Free energy of a spin-1/2 Heisenberg cluster on the Frucht graph

Quantum spins a, b, c, d, e, f, g, h, i, j, k, l of size 1/2 have H = ΣJ S·S′ = a·b + a·h + b·c + c·d + d·e + e·f + e·j + f·g + f·k + i·j + i·l + k·l + 2 (a·g + b·h + c·i + d·j + g·k + h·l). With ħ and Boltzmann's constant 1, bound F = −T ln Z at T = 1.

Bounds are rounded outwards (lower ones down, upper ones up), and the gaps between them come from the printed numbers.

There are 2¹² = 4096 states. With X = S(S + 1) = 3/4, the means mₙ of Hⁿ over them are m₁ = 0, m₂ = ΣJ²XX′/3 = (12×(3/4)² + 6×4×(3/4)²)/3 = 27/4 and, with three triangles, abh, dej and fgk, m₃ = (2/3)ΣΠ(JX) − ΣJ³XX′/6 = (2/3)(3×27/32) − (135/4)/6 = −63/16. Exact integer traces give the next ones as 3879/32, −13635/64, 854481/256, −172221/16.

Adding angular momenta, b·(a + c) ≥ −1, 2 g·(a + k) ≥ −2, a·h ≥ −3/4, 2 h·(b + l) ≥ −2, d·(c + e) ≥ −1, 2 c·i ≥ −3/2, 2 d·j ≥ −3/2, f·(e + g + k) ≥ −5/4, j·(e + i) ≥ −1 and l·(i + k) ≥ −1, so H ≥ −13. Parallel spins give the ceiling 6.

Z/4096 is the mean over the spectrum of φ(x) = exp(−x), whose derivatives alternate in sign. A Gauss, Radau or Lobatto rule replaces the spectrum by a few weighted nodes with the same first K moments. It fixes none, one or both of those two ends as nodes, and the others are the roots of an orthogonal polynomial. By Hermite's remainder it overestimates Z if it has a node at −13, and otherwise underestimates it.
K = 2: Radau gives (27/703) φ(−13) + (676/703) φ(27/52) ≈ 16992 + 0.6, so F ≥ −18.059.
   Radau gives (16/19) φ(−9/8) + (3/19) φ(6) ≈ 2.594 + 0.0004, so F ≤ −9.271.
K = 3: Lobatto gives 0.013177 φ(−13) + 0.8701 φ(−231/380) + 0.1167 φ(6) ≈ 5830 + 2 + 0.0003, so F ≥ −16.989.
   Gauss, from the roots of 12x² + 7x − 81, gives 0.44422 φ((−7 − √3937)/24) + 0.5558 φ((−7 + √3937)/24) ≈ 8.1224 + 0.0545, so F ≤ −10.419.
K = 4: Radau, from the roots of 29696x² − 9804x − 186363, gives 0.0028399 φ(−13) + 0.5240 φ(−2.345) + 0.4732 φ(2.676) ≈ 1256.4 + 5.5 + 0.03, so F ≥ −15.459.
   Radau, from the roots of 2096x² + 5396x − 9453, gives 0.2870 φ(−3.771) + 0.6653 φ(1.196) + 0.04772 φ(6) ≈ 12.46 + 0.20 + 0.0001, so F ≤ −10.856.
K = 5: Lobatto, from the roots of 549246x² + 918061x − 2778585, gives 0.0010368 φ(−13) + 0.3575 φ(−3.235) + 0.6038 φ(1.564) + 0.03768 φ(6) ≈ 458.7 + 9.1 + 0.1 + 9×10⁻⁵, so F ≥ −14.467.
   Gauss, from the roots of x³ + 1.5780x² − 17.038x − 6.7137, gives 0.14284 φ(−4.8224) + 0.6035 φ(−0.3837) + 0.2537 φ(3.628) ≈ 17.75 + 0.89 + 0.01, so F ≤ −11.243.
K = 6: Radau, from the roots of x³ + 0.39475x² − 16.647x + 0.71171, gives 0.00029334 φ(−13) + 0.19304 φ(−4.3024) + 0.5974 φ(0.04280) + 0.2093 φ(3.865) ≈ 129.78 + 14.26 + 0.57 + 0.004, so F ≥ −13.292.
   Radau, from the roots of x³ + 4.20090x² − 10.2853x − 18.5432, gives 0.085281 φ(−5.4624) + 0.5039 φ(−1.317) + 0.39037 φ(2.578) + 0.020473 φ(6) ≈ 20.10 + 1.88 + 0.03 + 5×10⁻⁵, so F ≤ −11.409.

Twenty traces took 37 s. Gaps are relative to −T ln 4096 − F, which is 3.28 at the last row's midpoint, and some odd K are skipped.
K | F ≥ | F ≤ | gap
6 | −13.292 | −11.409 | 57%
7 | −12.531 | −11.518 | 31%
8 | −11.960 | −11.563 | 12%
9 | −11.724 | −11.584 | 4.3%
10 | −11.634 | −11.592 | 1.3%
12 | −11.5991 | −11.5959 | 0.098%
14 | −11.59649 | −11.59630 | 0.0058%
16 | −11.5963365 | −11.5963282 | 0.00025%
17 | −11.5963307 | −11.5963291 | 4.9×10⁻⁵%
For the lower bound at K = 6, the bond-by-bond floor −18 gives −16.103, and the floor −8.68 from a certified diagonalization gives −11.921.

The susceptibility has χT = tr M²e^(−H/T)/Z, with M = ΣSᶻ. The same rules bound that trace, on the spectrum weighted by M², and it is divided by the opposite bound on Z. The mean of M² over all states is ΣX/3 = 3, that of M²H is (2/9)ΣJXX′ = 3, and higher powers of H give 175/8, 1461/32, 24441/64, 29841/32. With K = 12:
T | F ≥ | F ≤ | χT ≥ | χT ≤
4 | −34.145 | −34.144 | 2.308 | 2.309
2 | −18.389 | −18.388 | 1.759 | 1.760
1 | −11.600 | −11.595 | 1.077 | 1.085
1/2 | −10.12 | −9.26 | 0.09 | 5.10
1/4 | −11.52 | −8.47 | 8×10⁻⁷ | no useful bound